Three lower bounds compared for a quadratic-plus-sextic potential on the half-line

(a) A particle on the half-line x > 0, with ψ(0) = 0, has H = −d²/dx² + V with V = 2x⁶ + x² (ħ²/2m = 1). E₀ is its lowest energy. Bound E₀ by a solvable potential, by a factorization and by Temple's inequality.
(b) As in (a), with V = 2x⁶ + 2x².

Bounds are rounded outwards (lower ones down, upper ones up). Gaps, percentages and ratios of misses come from the rounded numbers as printed.

(a) Writing ψ = xf(x) makes f a radial function in 3 dimensions, with ∇²f = f″ + 2f′/x and weight x².

The harmonic potential V₀ = 4x² has levels eₙ = 2(4n + 3). Since
  V − V₀ + 3/2 = 2x⁶ − 3x² + 3/2 = 2x²(x² − 3/4)² + 3(x² − 11/16)² + 21/256 ≥ 0
min–max gives E₀ ≥ 6 − 3/2 = 9/2.

For real W(x), integrating ‖f′ + Wf‖² by parts gives H = A†A + U, with A = d/dx + W and U = V + div W − W², where div W = W′ + 2W/x (it is enough to treat f that vanish near x = 0). As A†A ≥ 0, E₀ ≥ inf U, and a number lies under U if the difference can be written with no negative term. With W = bx³ + ax, U = (2 − b²)x⁶ − 2abx⁴ + (−a² + 5b + 1)x² + 3a, and inf U is largest near a = 1.85 and b = 0.753. For W = 3x³/4 + 37x/20,
  div W = 15x²/4 + 111/20 and W² = 9x⁶/16 + 111x⁴/40 + 1369x²/400
  U = 23x⁶/16 − 111x⁴/40 + 531x²/400 + 111/20
  U − 11/2 = 23x⁶/16 − 111x⁴/40 + 531x²/400 + 1/20 = (23/16)x²(x² − 1)² + (1/10)(x² − 11/20)² + 79/4000 ≥ 0
so E₀ ≥ 11/2 = 5.5.

Let E₁ be the next level. The harmonic potential V₀ = 9x² has levels eₙ = 3(4n + 3). Since
  V − V₀ + 25/4 = 2x⁶ − 8x² + 25/4 = 2x²(x² − 1)² + 4(x² − 5/4)² ≥ 0
min–max gives E₁ ≥ 21 − 25/4 = 59/4. If E₁ ≥ ρ, then (H − E₀)(H − ρ) ≥ 0, so a state of mean energy η < ρ and variance σ² gives Temple's bounds η − σ²/(ρ − η) ≤ E₀ ≤ η.

For f = φ = e^(−3x²/2), (H − 9)f = (2x⁶ − 8x²)φ. Averaging over the normalized φ², ⟨xⁿ⁺²⟩/⟨xⁿ⟩ = (n + 3)/6, so ⟨x²⟩ = 1/2, ⟨x⁴⟩ = 5/12, ⟨x⁶⟩ = 35/72, ⟨x⁸⟩ = 35/48 and ⟨x¹²⟩ = 5005/1728. Then
  (f, (H − 9)f) = ⟨2x⁶ − 8x²⟩ = 35/36 − 4 = −109/36
  ‖(H − 9)f‖² = ⟨4x¹² − 32x⁸ + 64x⁴⟩ = 5005/432 − 70/3 + 80/3 = 6445/432
so η = 9 − 109/36 = 215/36 and σ² = 6445/432 − (109/36)² = 3727/648. Thus E₀ ≥ 215/36 − (3727/648)/(59/4 − 215/36) = 10081/1896 > 5.31.

So 5.50 ≤ E₀ ≤ 5.98, a gap of 8.3% of the zero-point energy. Numerically (uncertified) E₀ ≈ 5.749. On the same scale the lower bounds 4.50, 5.50 and 5.31 miss it by 22%, 4.3% and 7.6%, and the upper by 4.0%. Here the factorization comes 0.439/0.249 ≈ 1.8 times closer than Temple's inequality.

(b) The harmonic potential V₀ = 4x² has levels eₙ = 2(4n + 3). Since
  V − V₀ + 4/5 = 2x⁶ − 2x² + 4/5 = 2x²(x² − 1/2)² + 2(x² − 5/8)² + 3/160 ≥ 0
min–max gives E₀ ≥ 6 − 4/5 = 26/5.

With W = kx³ + bx² + ax, U = (2 − k²)x⁶ − 2bkx⁵ − (2ak + b²)x⁴ − 2abx³ + (−a² + 5k + 2)x² + 4bx + 3a, and inf U is largest near a = 2.32, b = −0.771 and k = 1.26. For W = 6x³/5 − 7x²/10 + 23x/10,
  div W = 6x² − 14x/5 + 69/10 and W² = 36x⁶/25 − 42x⁵/25 + 601x⁴/100 − 161x³/50 + 529x²/100
  U = 14x⁶/25 + 42x⁵/25 − 601x⁴/100 + 161x³/50 + 271x²/100 − 14x/5 + 69/10
  U − 313/50 = (x − 1)²[x(x − 1/2)²(14x/25 + 84/25) + (9/4)(x − 118/225)² + 119/5625] ≥ 0
so E₀ ≥ 313/50 = 6.26.

The harmonic potential V₀ = 9x² has levels eₙ = 3(4n + 3). Since
  V − V₀ + 41/8 = 2x⁶ − 7x² + 41/8 = (x² − 1)²(2x² + 2) + 2(x² − 5/4)² ≥ 0
min–max gives E₁ ≥ 21 − 41/8 = 127/8.

For f = φ = e^(−3x²/2), (H − 9)f = (2x⁶ − 7x²)φ. Averaging over the normalized φ², ⟨xⁿ⁺²⟩/⟨xⁿ⟩ = (n + 3)/6, so ⟨x²⟩ = 1/2, ⟨x⁴⟩ = 5/12, ⟨x⁶⟩ = 35/72, ⟨x⁸⟩ = 35/48 and ⟨x¹²⟩ = 5005/1728. Then
  (f, (H − 9)f) = ⟨2x⁶ − 7x²⟩ = 35/36 − 7/2 = −91/36
  ‖(H − 9)f‖² = ⟨4x¹² − 28x⁸ + 49x⁴⟩ = 5005/432 − 245/12 + 245/12 = 5005/432
so η = 9 − 91/36 = 233/36 and σ² = 5005/432 − (91/36)² = 3367/648. Thus E₀ ≥ 233/36 − (3367/648)/(127/8 − 233/36) = 48091/8124 > 5.919.

So 6.260 ≤ E₀ ≤ 6.473, a gap of 3.4% of the zero-point energy. Numerically (uncertified) E₀ ≈ 6.3126. On the same scale the lower bounds 5.200, 6.260 and 5.919 miss it by 18%, 0.83% and 6.2%, and the upper by 2.5%. Here the factorization comes 0.3936/0.0526 ≈ 7.5 times closer than Temple's inequality.